From DQG towards DQG+T1+T2, one inequality at a time: H₂PNH with its H1–N–P–H2 dihedral at 180°, (5e, 5o)

The model geometry is C1, with these bond lengths in Å: P–N 1.65; N–H1 1.02; P–H2 1.42; P–H3 1.43. Angles: H2–P–N 103°, H3–P–N 111°, H1–N–P 113°. Dihedrals: H2–P–N–H1 156°, H3–P–N–H1 52°. From there the two halves turn rigidly about P–N, until the dihedral H1–N–P–H2 is 180°. H is the Coulomb Hamiltonian of 5 electrons in the 5 natural orbitals of a doublet CASSCF/cc-pVDZ solution, with 10 inner orbitals kept full. This finite model is defined by its integrals in double precision, and its lower bounds say nothing about the continuum.

Orbitals (main atomic weights):
1: σ(P–N); N 2p 50%, P 3p 30%
2: σ(P–H2); H2 1s 44%, P 3p 42%
3: N 2p
4: σ*(P–N, P–H2); H2 1s 34%, P 3p 27%, P 3s 19%
5: σ*(P–N, P–H2); P 3p 52%, N 2p 17%, non-valence 11%

The determinant Φ with occupations |22100⟩ and unpaired spins up lies at −396.8706 hartree. E is H's lowest doublet eigenvalue, in millihartree (mEh) from there, and −E will be called the correlation energy. Starting from the DQG lower bound, how much does each short violated inequality of type T1 or T2 buy?

Energy bounds are rounded outwards (lower ones down, upper ones up). The gaps and percentages that follow come from the printed numbers, and are rounded up where marked ≤.

⟨H⟩ is linear in the one- and two-electron density matrices (the moments), so its minimum under conditions that every state obeys is a lower bound, here certified in interval arithmetic. The minimizing moments are called the optimum. With annihilators a, occupations n = a†a and their total N, ⟨B†B⟩ ≥ 0 for any linear combination B of monomials aa (D), a†a† (Q) or a†a (G). For aaa (T1) or a†aa (T2), the three-electron terms cancel in ⟨B†B + BB†⟩ ≥ 0. With S_z = S = 1/2, the sum rules are ⟨X(N↑ − 3)⟩ = ⟨X(N↓ − 2)⟩ = ⟨XS₊⟩ = 0 for X = 1 or a†a.

Full CI (75 doublet functions) gives a state Ψ with the leading weights |22100⟩ 0.980, |20120⟩ 0.0046, |11111⟩ 0.0029, |02102⟩ 0.0026, |02111⟩ 0.0020, |20111⟩ 0.0019 and occupations 1.982, 1.979, 1.000, 0.022, 0.018. Ψ proves E ≤ −31.2850 and is numerically exact, so a lower bound's gap to that is its own slack. DQG gives E ≥ −31.871, a gap of 1.9% of the correlation energy, and DQG+T1+T2 gives E ≥ −31.2852 (≤ 0.00064%, in 1.6 s). Each step below finds a few monomials that expose a violation in the last optimum, imposes the condition on all their combinations (a small block of its matrix), and minimizes again. Progress is given as a share of the way from DQG to DQG+T1+T2. Moments are uncertified, and those of the DQG optimum include the occupations 1.981, 1.979, 1.000, 0.021, 0.018.

Step 1. The optimum violates T1 on orbitals 1 [σ(P–N)], 2 [σ(P–H2)] and 4, 5 [σ*(P–N, P–H2)]. Take B₁ = a₅↓a₁↓a₁↑ and B₂ = a₄↓a₂↑a₁↓ (braces are anticommutators).
rounded mean of | Ψ | DQG
{B₁†, B₁} = n₁↑n₁↓n₅↓ + (1−n₁↑)(1−n₁↓)(1−n₅↓) = 1 − n₁↑ − n₁↓ − n₅↓ + n₁↑n₁↓ + n₁↑n₅↓ + n₁↓n₅↓ | 0.0052 | 0.0064
{B₂†, B₂} = n₁↓n₂↑n₄↓ + (1−n₁↓)(1−n₂↑)(1−n₄↓) | 0.0022 | 0.0014
{B₁†, B₂} = −[n₁↓ + (1−n₁↓)]a†₁↑a†₅↓a₄↓a₂↑ = −a†₁↑a†₅↓a₄↓a₂↑ | −0.0032 | −0.0036
In the last column the cross term's size exceeds the Cauchy–Schwarz limit √(0.0064×0.0014) = 0.0030. For B = B₁ + 2B₂, ⟨B†B + BB†⟩ = 0.0064 + 4×0.0014 − 4×0.0036 = −0.0024, against 0.0012 in Ψ. Then E ≥ −31.861, up by 0.010, and 1.7% of the way.

Step 2. The optimum violates T2 on orbitals 1 [σ(P–N)], 2 [σ(P–H2)] and 4, 5 [σ*(P–N, P–H2)]. Take B₁ = a†₁↓a₄↓a₂↑ and B₂ = a†₂↓a₅↓a₂↑.
rounded mean of | Ψ | after step 1
{B₁†, B₁} = (1−n₁↓)n₂↑n₄↓ + n₁↓(1−n₂↑)(1−n₄↓) = n₁↓ − n₁↓n₂↑ − n₁↓n₄↓ + n₂↑n₄↓ | 0.0053 | 0.0055
{B₂†, B₂} = n₂↑(1−n₂↓)n₅↓ + (1−n₂↑)n₂↓(1−n₅↓) | 0.0024 | 0.0011
{B₁†, B₂} = −[n₂↑ + (1−n₂↑)]a†₂↓a†₄↓a₅↓a₁↓ = −a†₂↓a†₄↓a₅↓a₁↓ | −0.0033 | −0.0035
In the last column the cross term's size exceeds the Cauchy–Schwarz limit √(0.0055×0.0011) = 0.0025. For B = B₁ + 2B₂, ⟨B†B + BB†⟩ = 0.0055 + 4×0.0011 − 4×0.0035 = −0.0041, against 0.0017 in Ψ. Then E ≥ −31.812, up by 0.049, and 10% of the way.

Step 3. The optimum violates T1 on orbitals 1 [σ(P–N)] and 4, 5 [σ*(P–N, P–H2)]. For B = a₅↑a₄↑a₁↓, {B†, B} = n₁↓n₄↑n₅↑ + (1−n₁↓)(1−n₄↑)(1−n₅↑) = 1 − n₁↓ − n₄↑ − n₅↑ + n₁↓n₄↑ + n₁↓n₅↑ + n₄↑n₅↑ has the mean 0.0003 in Ψ, but −0.0006 in that optimum. Then E ≥ −31.808, up by 0.004, and 11% of the way.

Step 4. The optimum violates T1 on orbitals 1 [σ(P–N)], 2 [σ(P–H2)] and 4, 5 [σ*(P–N, P–H2)]. Take B₁ = a₅↓a₁↓a₁↑ and B₂ = a₄↓a₂↓a₁↑.
rounded mean of | Ψ | after step 3
{B₁†, B₁} = n₁↑n₁↓n₅↓ + (1−n₁↑)(1−n₁↓)(1−n₅↓) = 1 − n₁↑ − n₁↓ − n₅↓ + n₁↑n₁↓ + n₁↑n₅↓ + n₁↓n₅↓ | 0.00517 | 0.00605
{B₂†, B₂} = n₁↑n₂↓n₄↓ + (1−n₁↑)(1−n₂↓)(1−n₄↓) | 0.00228 | 0.00144
{B₁†, B₂} = [n₁↑ + (1−n₁↑)]a†₁↓a†₅↓a₄↓a₂↓ = a†₁↓a†₅↓a₄↓a₂↓ | 0.00331 | 0.00337
In the last column the cross term's size exceeds the Cauchy–Schwarz limit √(0.00605×0.00144) = 0.00295. For B = B₁ − 2B₂, ⟨B†B + BB†⟩ = 0.00605 + 4×0.00144 − 4×0.00337 = −0.00167, against 0.00105 in Ψ. Then E ≥ −31.781, up by 0.027, and 15% of the way.

Step 5. The optimum violates T1 on orbitals 1 [σ(P–N)], 2 [σ(P–H2)] and 4, 5 [σ*(P–N, P–H2)]. Take B₁ = a₄↓a₄↑a₁↓, B₂ = a₅↓a₅↑a₁↓ and B₃ = a₅↓a₄↑a₂↓.
rounded mean of | Ψ | after step 4
{B₁†, B₁} = n₁↓n₄↑n₄↓ + (1−n₁↓)(1−n₄↑)(1−n₄↓) = 1 − n₁↓ − n₄↑ − n₄↓ + n₁↓n₄↑ + n₁↓n₄↓ + n₄↑n₄↓ | 0.00865 | 0.00755
{B₂†, B₂} = n₁↓n₅↑n₅↓ + (1−n₁↓)(1−n₅↑)(1−n₅↓) | 0.00409 | 0.00482
{B₃†, B₃} = n₂↓n₄↑n₅↓ + (1−n₂↓)(1−n₄↑)(1−n₅↓) | 0.00355 | 0.00240
{B₁†, B₂} = [n₁↓ + (1−n₁↓)]a†₄↑a†₄↓a₅↓a₅↑ = a†₄↑a†₄↓a₅↓a₅↑ | 0.00391 | 0.00464
{B₁†, B₃} = [n₄↑ + (1−n₄↑)]a†₁↓a†₄↓a₅↓a₂↓ = a†₁↓a†₄↓a₅↓a₂↓ | 0.00202 | 0.00113
{B₂†, B₃} = [n₅↓ + (1−n₅↓)]a†₁↓a†₅↑a₄↑a₂↓ = a†₁↓a†₅↑a₄↑a₂↓ | 0.00331 | 0.00337
For B = B₁ − 2B₂ + 2B₃, the last column gives ⟨B†B + BB†⟩ = 0.00755 + 4×0.00482 + 4×0.00240 − 4×0.00464 + 4×0.00113 − 8×0.00337 = −0.00457, against 0.00517 in Ψ. Then E ≥ −31.757, up by 0.024, and 19% of the way.

Step 6. The optimum violates T2 on orbitals 1 [σ(P–N)], 2 [σ(P–H2)] and 4, 5 [σ*(P–N, P–H2)]. Take B₁ = a†₂↓a₅↓a₁↑ and B₂ = a†₁↓a₄↓a₁↑.
rounded mean of | Ψ | after step 5
{B₁†, B₁} = n₁↑(1−n₂↓)n₅↓ + (1−n₁↑)n₂↓(1−n₅↓) = n₂↓ − n₁↑n₂↓ + n₁↑n₅↓ − n₂↓n₅↓ | 0.0054 | 0.0051
{B₂†, B₂} = n₁↑(1−n₁↓)n₄↓ + (1−n₁↑)n₁↓(1−n₄↓) | 0.0025 | 0.0016
{B₁†, B₂} = −[n₁↑ + (1−n₁↑)]a†₁↓a†₅↓a₄↓a₂↓ = −a†₁↓a†₅↓a₄↓a₂↓ | −0.0033 | −0.0034
In the last column the cross term's size exceeds the Cauchy–Schwarz limit √(0.0051×0.0016) = 0.0029. For B = B₁ + 2B₂, ⟨B†B + BB†⟩ = 0.0051 + 4×0.0016 − 4×0.0034 = −0.0021, against 0.0022 in Ψ. Then E ≥ −31.752, up by 0.005, and 20% of the way.

Step 7. The optimum violates T1 on orbitals 1 [σ(P–N)], 2 [σ(P–H2)] and 4, 5 [σ*(P–N, P–H2)]. Take B₁ = a₅↑a₁↓a₁↑ and B₂ = a₄↑a₂↑a₁↓.
rounded mean of | Ψ | after step 6
{B₁†, B₁} = n₁↑n₁↓n₅↑ + (1−n₁↑)(1−n₁↓)(1−n₅↑) = 1 − n₁↑ − n₁↓ − n₅↑ + n₁↑n₁↓ + n₁↑n₅↑ + n₁↓n₅↑ | 0.00514 | 0.00560
{B₂†, B₂} = n₁↓n₂↑n₄↑ + (1−n₁↓)(1−n₂↑)(1−n₄↑) | 0.00243 | 0.00173
{B₁†, B₂} = −[n₁↓ + (1−n₁↓)]a†₁↑a†₅↑a₄↑a₂↑ = −a†₁↑a†₅↑a₄↑a₂↑ | −0.00333 | −0.00335
In the last column the cross term's size exceeds the Cauchy–Schwarz limit √(0.00560×0.00173) = 0.00311. For B = B₁ + 2B₂, ⟨B†B + BB†⟩ = 0.00560 + 4×0.00173 − 4×0.00335 = −0.00088, against 0.00154 in Ψ. Then E ≥ −31.743, up by 0.009, and 22% of the way.

Step 8. The optimum violates T1 on orbitals 1 [σ(P–N)], 2 [σ(P–H2)] and 4, 5 [σ*(P–N, P–H2)]. Take B₁ = a₄↓a₄↑a₁↑, B₂ = a₅↓a₅↑a₁↑ and B₃ = a₅↓a₄↑a₂↑.
rounded mean of | Ψ | after step 7
{B₁†, B₁} = n₁↑n₄↑n₄↓ + (1−n₁↑)(1−n₄↑)(1−n₄↓) = 1 − n₁↑ − n₄↑ − n₄↓ + n₁↑n₄↑ + n₁↑n₄↓ + n₄↑n₄↓ | 0.00818 | 0.00752
{B₂†, B₂} = n₁↑n₅↑n₅↓ + (1−n₁↑)(1−n₅↑)(1−n₅↓) | 0.00379 | 0.00449
{B₃†, B₃} = n₂↑n₄↑n₅↓ + (1−n₂↑)(1−n₄↑)(1−n₅↓) | 0.00353 | 0.00281
{B₁†, B₂} = [n₁↑ + (1−n₁↑)]a†₄↑a†₄↓a₅↓a₅↑ = a†₄↑a†₄↓a₅↓a₅↑ | 0.00391 | 0.00440
{B₁†, B₃} = [n₄↑ + (1−n₄↑)]a†₁↑a†₄↓a₅↓a₂↑ = a†₁↑a†₄↓a₅↓a₂↑ | 0.00213 | 0.00142
{B₂†, B₃} = [n₅↓ + (1−n₅↓)]a†₁↑a†₅↑a₄↑a₂↑ = a†₁↑a†₅↑a₄↑a₂↑ | 0.00333 | 0.00338
For B = B₁ − 2B₂ + 2B₃, the last column gives ⟨B†B + BB†⟩ = 0.00752 + 4×0.00449 + 4×0.00281 − 4×0.00440 + 4×0.00142 − 8×0.00338 = −0.00224, against 0.00370 in Ψ. Then E ≥ −31.718, up by 0.025, and 26% of the way.

Some later steps, taken in the same way:
step | type | the block's lowest eigenvalue | E ≥ | of the way | gap over −E
10 | T1 | −0.00024 | −31.712 | 27% | 1.4%
15 | T1 | −0.00014 | −31.648 | 38% | 1.2%
20 | T1 | −0.00010 | −31.633 | 41% | 1.1%
30 | T1 | −0.000080 | −31.604 | 46% | 1.0%
40 | T1 | −0.000066 | −31.590 | 48% | 0.97%

At step 10, withdrawing the block of step 1, 2, 3, 4, 5, 6, 7 or 8 would cost 0.012, 0.018, under 0.001, 0.006, 0.012, under 0.001, 0.006 or 0.030 mEh. After step 40, the whole matrices still have an eigenvalue of −0.00046 in T1 and −0.00075 in T2.